Energy bounds for the spin-½ Heisenberg chain with correlated random bonds

An infinite chain has spins Sₙ of length ½ (ħ = 1). A bond of type A adds −Sₙ·Sₙ₊₁ to H, and one of type B adds Sₙ·Sₙ₊₁. The letters form a Markov chain: A follows A with probability 3/4, and follows B with probability 1. Bound the ground-state energy per site, e.

Bounds are rounded outwards (lower ones down, upper ones up). Gaps and percentages come from the printed numbers.

A and B have frequencies 4/5 and 1/5. Share each term equally among the windows of three spins that hold it. H is the sum of the windows' operators, so e is at least the mean of their lowest levels.

bonds | frequency | operator | lowest level
AA | 3/5 | −0.5 S₁·S₂ − 0.5 S₂·S₃ | −0.25
AB | 1/5 | −0.5 S₁·S₂ + 0.5 S₂·S₃ | −√3/4 ≈ −0.43301
BA | 1/5 | 0.5 S₁·S₂ − 0.5 S₂·S₃ | −√3/4 ≈ −0.43301

So e ≥ −0.3233.

On four spins equal shares give −0.3208. Shares may depend on the word, if they still add up along the chain. These optimized and rounded ones do better:

bonds | frequency | operator | lowest level
AAA | 9/20 | −S₂·S₃ | −0.25
AAB | 3/20 | −S₂·S₃ + 0.5 S₃·S₄ | (1 − 2√7)/8 ≈ −0.5364
ABA | 1/5 | 0 | 0
BAA | 3/20 | 0.5 S₁·S₂ − S₂·S₃ | (1 − 2√7)/8 ≈ −0.5364
BAB | 1/20 | 0.5 S₁·S₂ − S₂·S₃ + 0.5 S₃·S₄ | −√3/2 ≈ −0.8660

So e ≥ −0.3168.

On five spins equal shares give −0.3160. These optimized and rounded ones do better:

bonds | frequency | operator | lowest level
AAAA | 27/80 | −0.5 S₂·S₃ − 0.5 S₃·S₄ | −0.25
AAAB | 9/80 | −0.4 S₂·S₃ − 0.4 S₃·S₄ + 0.2 S₄·S₅ | −0.30897
AABA | 3/20 | −0.1 S₁·S₂ − 0.4 S₂·S₃ + 0.3 S₃·S₄ − 0.2 S₄·S₅ | −0.33957
ABAA | 3/20 | −0.2 S₁·S₂ + 0.3 S₂·S₃ − 0.4 S₃·S₄ − 0.1 S₄·S₅ | −0.33957
ABAB | 1/20 | −0.2 S₁·S₂ + 0.4 S₂·S₃ − 0.3 S₃·S₄ + 0.1 S₄·S₅ | −0.41684
BAAA | 9/80 | 0.2 S₁·S₂ − 0.4 S₂·S₃ − 0.4 S₃·S₄ | −0.30897
BAAB | 3/80 | 0.2 S₁·S₂ − 0.3 S₂·S₃ − 0.3 S₃·S₄ + 0.2 S₄·S₅ | −0.38248
BABA | 1/20 | 0.1 S₁·S₂ − 0.3 S₂·S₃ + 0.4 S₃·S₄ − 0.2 S₄·S₅ | −0.41684

So e ≥ −0.3118.

From above, cut the chain into blocks in symmetrized ground states, so that cut bonds average to zero. For example, open blocks have ground energies −0.250 for A, −0.750 for B, −0.750 for AAA, −1.105 for AAB, −1.073 for ABA and −1.573 for BAB. Cuts chosen from left to right, each after seeing the bonds of the longest allowed block and the next bond, give e ≤ −0.214 for blocks of up to 2 spins, −0.258 for 4, −0.274 for 6, −0.283 for 8 and −0.287 for 10.

In the optimized lower bounds below, each window may pass to the next any operator on their common spins, which can beat the shares printed above. A gap is the distance to −0.287, as a fraction of |e| ≈ 0.287.

spins | words | equal shares | gap | optimized | gap | time
3 | 3 | −0.3233 | 13% | −0.3233 | 13% | 0.09 s
4 | 5 | −0.3208 | 12% | −0.3167 | 10% | 0.2 s
5 | 8 | −0.3160 | 10% | −0.3114 | 8.5% | 0.4 s
6 | 13 | −0.315 | 9.8% | −0.309 | 7.7% | 1 s
7 | 21 | −0.313 | 9.1% | −0.308 | 7.3% | 4 s

Hence −0.308 ≤ e ≤ −0.287. The lower bound comes from the optimized windows of seven spins in this table, by a separate certificate that is not printed. As an uncertified estimate, a matrix-product state on a typical sample of 1500 bonds has −0.304 per site, which suggests that roughly 81% of this gap is the upper bound's.